Width of the first band of the optical superlattice −6 cos 4x − 8 cos 6x

An atom on the infinite line has H = −d²/dx² + V with V = −6 cos 4x − 8 cos 6x, of period π, in recoil units. Bound the width of band 1, counting the lowest as 1.

Bounds are rounded outwards (lower ones down, upper ones up). Percentages, and bounds on the width for this V, come from the printed numbers.

V is even, so by Floquet theory gap n lies between the levels aₙ and bₙ that grow out of cos nx and sin nx. Band 1 runs from a₀ to min(a₁, b₁), and bounding all three as below shows that these are a₀ and a₁. Adding the amplitudes gives V ≥ v = −14.

a₀ is the lowest level among 1, cos 2x, cos 4x, …, where
V × 1 = −6 cos 4x − 8 cos 6x
V cos 2x = −3 cos 2x − 4 cos 4x − 3 cos 6x − 4 cos 8x
V cos 4x = −3 − 4 cos 2x − 3 cos 8x − 4 cos 10x
V cos 6x = −4 − 3 cos 2x − 3 cos 10x − 4 cos 12x
V cos 8x = −4 cos 2x − 3 cos 4x − 3 cos 12x − 4 cos 14x
Twice the mean of f(H − E)g, for f and g up to cos 8x, is the matrix

  [−2E, 0, −6, −8, 0]
  [0, 1 − E, −4, −3, −4]
  [−6, −4, 16 − E, 0, −3]
  [−8, −3, 0, 36 − E, 0]
  [0, −4, −3, 0, 64 − E]

At E = −2.665 its pivots in Gaussian elimination (exact in sign) are 5.33, 3.67, 7.55, 4.22 and −0.136. As one is negative, min–max gives a₀ < −2.665. On the omitted waves H − E ≥ q² + v − E, where q ≥ 10 is the wave number. So the Schur complement is at least the matrix minus Σ uuᵀ/(q² + v − E), with u each wave's column of couplings. For the lower bound take E = −2.701:

omitted | u | denominator
cos 10x | (0, 0, −4, −3, 0) | 100 − 14 + 2.701 = 88.701
cos 12x | (0, 0, 0, −4, −3) | 144 − 14 + 2.701 = 132.701
cos 14x | (0, 0, 0, 0, −4) | 196 − 14 + 2.701 = 184.701

The entries that change are
(3, 3): 18.701 − 16/88.701 ≈ 18.52062
(3, 4): 0 − 12/88.701 ≈ −0.13529
(4, 4): 38.701 − 9/88.701 − 16/132.701 ≈ 38.47896
(4, 5): 0 − 12/132.701 ≈ −0.09043
(5, 5): 66.701 − 9/132.701 − 16/184.701 ≈ 66.54655

The pivots become 5.40, 3.70, 7.53, 4.24 and 0.182. As none is negative, a₀ ≥ −2.701.

a₁ is the lowest level among cos x, cos 3x, cos 5x, …, where
V cos x = −3 cos 3x − 7 cos 5x − 4 cos 7x
V cos 3x = −3 cos x − 4 cos 3x − 3 cos 7x − 4 cos 9x
V cos 5x = −7 cos x − 3 cos 9x − 4 cos 11x
V cos 7x = −4 cos x − 3 cos 3x − 3 cos 11x − 4 cos 13x
V cos 9x = −4 cos 3x − 3 cos 5x − 3 cos 13x − 4 cos 15x
Up to cos 9x the matrix is

  [1 − E, −3, −7, −4, 0]
  [−3, 5 − E, 0, −3, −4]
  [−7, 0, 25 − E, 0, −3]
  [−4, −3, 0, 49 − E, 0]
  [0, −4, −3, 0, 81 − E]

At E = −2.576 its pivots are 3.58, 5.06, 7.06, 6.35 and −0.662. As one is negative, a₁ < −2.576. For the lower bound take E = −2.591:

omitted | u | denominator
cos 11x | (0, 0, −4, −3, 0) | 121 − 14 + 2.591 = 109.591
cos 13x | (0, 0, 0, −4, −3) | 169 − 14 + 2.591 = 157.591
cos 15x | (0, 0, 0, 0, −4) | 225 − 14 + 2.591 = 213.591

The entries that change are
(3, 3): 27.591 − 16/109.591 ≈ 27.4450
(3, 4): 0 − 12/109.591 ≈ −0.1095
(4, 4): 51.591 − 9/109.591 − 16/157.591 ≈ 51.4073
(4, 5): 0 − 12/157.591 ≈ −0.0761
(5, 5): 83.591 − 9/157.591 − 16/213.591 ≈ 83.4590

The pivots become 3.59, 5.08, 7.07, 6.38 and 0.398. As none is negative, a₁ ≥ −2.591.

So 0.074 ≤ a₁ − a₀ ≤ 0.125. With other numbers of waves in each sector:

waves | a₀ | a₁ | uncertainty/width | time
1 | [−11, 1] | [−6.9, 1.1] | 1.9×10⁴% | 2 ms
2 | [−5.7, 0.1] | [−4.0, −0.6] | 8603% | 3 ms
3 | [−3.3, −1.5] | [−2.76, −2.08] | 2319% | 3 ms
4 | [−2.74, −2.54] | [−2.603, −2.515] | 269% | 3 ms
5 | [−2.701, −2.665] | [−2.591, −2.576] | 48% | 3 ms
6 | [−2.6966, −2.6919] | [−2.5893, −2.5878] | 5.8% | 3 ms
7 | [−2.69612, −2.69581] | [−2.589169, −2.589070] | 0.38% | 2 ms
8 | [−2.696098, −2.696068] | [−2.5891629, −2.5891546] | 0.036% | 3 ms
9 | [−2.6960959, −2.6960939] | [−2.58916252, −2.58916205] | 0.0023% | 3 ms
10 | [−2.69609583, −2.69609574] | [−2.58916250, −2.58916247] | 0.00011% | 3 ms

The width therefore lies in [0.10693324, 0.10693336], about 11% of the free value 1 − 0. Against a₁ ≈ −2.589162, the upper bound from five waves, −2.576489, is 0.012673 too high and the lower one, −2.590699, is 0.001537 too low. Using the smallest denominator throughout would leave it 0.002160 too low. Aronszajn's projection of V − v on the same waves leaves it 0.000943 too low.

A band's Wannier function is centred on x = 0 if its two edges have the same parity, and on π/2 otherwise (Kohn, Zak). Certified with up to 24 waves, and rounded outwards:

band | bottom | top | centre
1 | a₀ ≥ −2.70 | a₁ ≤ −2.58 | 0
2 | b₁ ≥ 0.02 | a₂ ≤ 0.43 | π/2
3 | b₂ ≥ 5.08 | a₃ ≤ 5.98 | π/2

Changing one amplitude:

amplitude of cos 6x | width of band 1
8 | [0.106, 0.107]
0 | [0.723, 0.724]
−4 | [0.269, 0.270]
−8 | [0.106, 0.107]
−16 | [0.0203, 0.0204]
−24 | [0.00448, 0.00449]